Bounds from concavity in the pair-hopping model on the zigzag ladder at n = 5/4

Spin-½ electrons move on an infinite one-dimensional lattice. The bonds are of two types:
  α (first neighbours): j–(j+1), with t = 1, W = 0.5
  β (second neighbours): j–(j+2), with t = 0.3, W = 0.04
Each site has four bonds.

  H = Σ_bonds [−t T_ij − W P_ij] + Σ_sites U d_i,

with T_ij = Σ_σ (c†_iσ c_jσ + h.c.), n_i = n_i↑ + n_i↓, d_i = n_i↑ n_i↓ and P_ij = c†_i↑ c†_i↓ c_j↓ c_j↑ + h.c. Here U = −2. There are n = 5/4 electrons per site, and e is the ground-state energy per site. What do energy bounds at other values of U prove about w = ⟨∂H/∂U⟩ per site, in any ground state at U = −2?

Bounds on e and w are rounded outwards (lower ones down, upper ones up). Gaps come from the printed numbers.

Here w = ⟨d_i⟩, averaged over equivalent terms. The ground state at U = −2 is a trial state at any other U, so e(U) ≤ e(−2) + (U + 2)w. A lower bound at a larger U therefore limits w from below, and one at a smaller U from above.

Lower bounds come from Anderson's argument. In a symmetry-averaged state equivalent terms have equal means, so one cell of H − μ Σ n_i has the same mean as any cluster operator h with the same total coefficient for each type of term. That mean is at least the lowest level of h over all particle numbers. The coefficients are optimized on the sites 0 1 2 3, and then on 0 1 2 3 4 5 6 7, there with T_ij and S_i·S_j allowed on further pairs (S_i the spin at i), in 9 s a point. Upper bounds are from matrix-product states of bond dimension up to 56. The gap between the two is given relative to the energy that the upper bound gains over uncorrelated sites, filled at random so as to minimize just the on-site terms.

At U = −2, with sites numbered from 1 as listed, the coefficients on four sites, at μ = 0, round to
  h = −0.51(T_12 + T_34)/2 − 0.49 T_23 − 0.3(T_13 + T_24)/2 − 0.24(P_12 + P_34)/2 − 0.26 P_23 − 0.04(P_13 + P_24)/2 + 0.04(d_1 + d_4)/2 − 2.04(d_2 + d_3)/2 − 0.24(n_1 + n_4)/2 + 0.24(n_2 + n_3)/2.
With 0, 1, 2, … electrons the lowest levels are about 0.00, −0.67, −1.87, −2.01, −2.202, −2.13, −2.201, −2.02, −2.00. The proved minimum gives e ≥ −2.2019. A separate certificate, not shown, has less rounded coefficients, and its own minimum over all particle numbers gives −2.2013.

At U = −4, the coefficients on four sites, at μ = −1.26, round to
  h = −0.51(T_12 + T_34)/2 − 0.49 T_23 − 0.3(T_13 + T_24)/2 − 0.27(P_12 + P_34)/2 − 0.23 P_23 − 0.04(P_13 + P_24)/2 − 0.02(d_1 + d_4)/2 − 3.98(d_2 + d_3)/2 − 0.16(n_1 + n_4)/2 + 1.42(n_2 + n_3)/2.
The levels are about 0.00, −0.36, −1.44, −1.53, −1.716, −1.61, −1.715, −1.48, −1.48. The proved minimum gives e ≥ −1.7159 − 1.26 × 1.25 = −3.2909. A separate certificate with less rounded coefficients gives −3.2903.

The table's other lower bounds, including all those on 8 sites, come from separate certificates that are not shown. Unless stated otherwise, what follows uses the better lower bound in each row.
U | lower bound, 4 sites | lower bound, 8 sites | upper bound | uncorrelated sites | gap
−8 | −5.6227 | −5.5814 | – | – | –
−6 | −4.4393 | −4.3913 | – | – | –
−4 | −3.2903 | −3.2331 | −3.2178 | −2.5000 | 2.1%
−3 | −2.7361 | −2.6736 | – | – | –
−2 | −2.2013 | −2.1348 | −2.1190 | −1.2500 | 1.8%
−1.5 | −1.9429 | −1.8763 | – | – | –
−1 | −1.6914 | −1.6277 | −1.6104 | −0.6250 | 1.8%
−0.5 | −1.4478 | −1.3911 | – | – | –
0 | −1.2182 | −1.1689 | – | – | –

The chords from U = −2 are:
  to −8: w ≤ (−2.1190 + 5.5814)/6 ≤ 0.578
  to −6: w ≤ (−2.1190 + 4.3913)/4 ≤ 0.569
  to −4: w ≤ (−2.1190 + 3.2331)/2 ≤ 0.558
  to −3: w ≤ (−2.1190 + 2.6736) ≤ 0.555
  to −1.5: w ≥ (−1.8763 + 2.1190)/0.5 ≥ 0.485
  to −1: w ≥ (−1.6277 + 2.1190) ≥ 0.491
  to −0.5: w ≥ (−1.3911 + 2.1190)/1.5 ≥ 0.485
  to 0: w ≥ (−1.1689 + 2.1190)/2 ≥ 0.475
So 0.491 ≤ w ≤ 0.555, from U = −1 and −3. The trial state has 0.526 (uncertified). With four sites the range is 0.450 to 0.581. The short chord to −1.5 is not the best, and over so small a step the gap 0.0158 amounts to 0.032 in w.

At U = −4 the best chords go to −3 and −6: w ≥ (−2.6736 + 3.2178) ≥ 0.544 and w ≤ (−3.2178 + 4.3913)/2 ≤ 0.587, against 0.568 in the trial state.
At U = −1 the best chords go to 0 and −2: w ≥ (−1.1689 + 1.6104) ≥ 0.441 and w ≤ (−1.6104 + 2.1348) ≤ 0.525, against 0.489 in the trial state.
Thus w falls by at least 0.019 from U = −4 to −1. Concavity also fills in the table: e(−1.75) is at least the average of −2.1348 and −1.8763, so at least −2.0056, and at most −2.1190 + 0.25 × (0.555) ≤ −1.9802.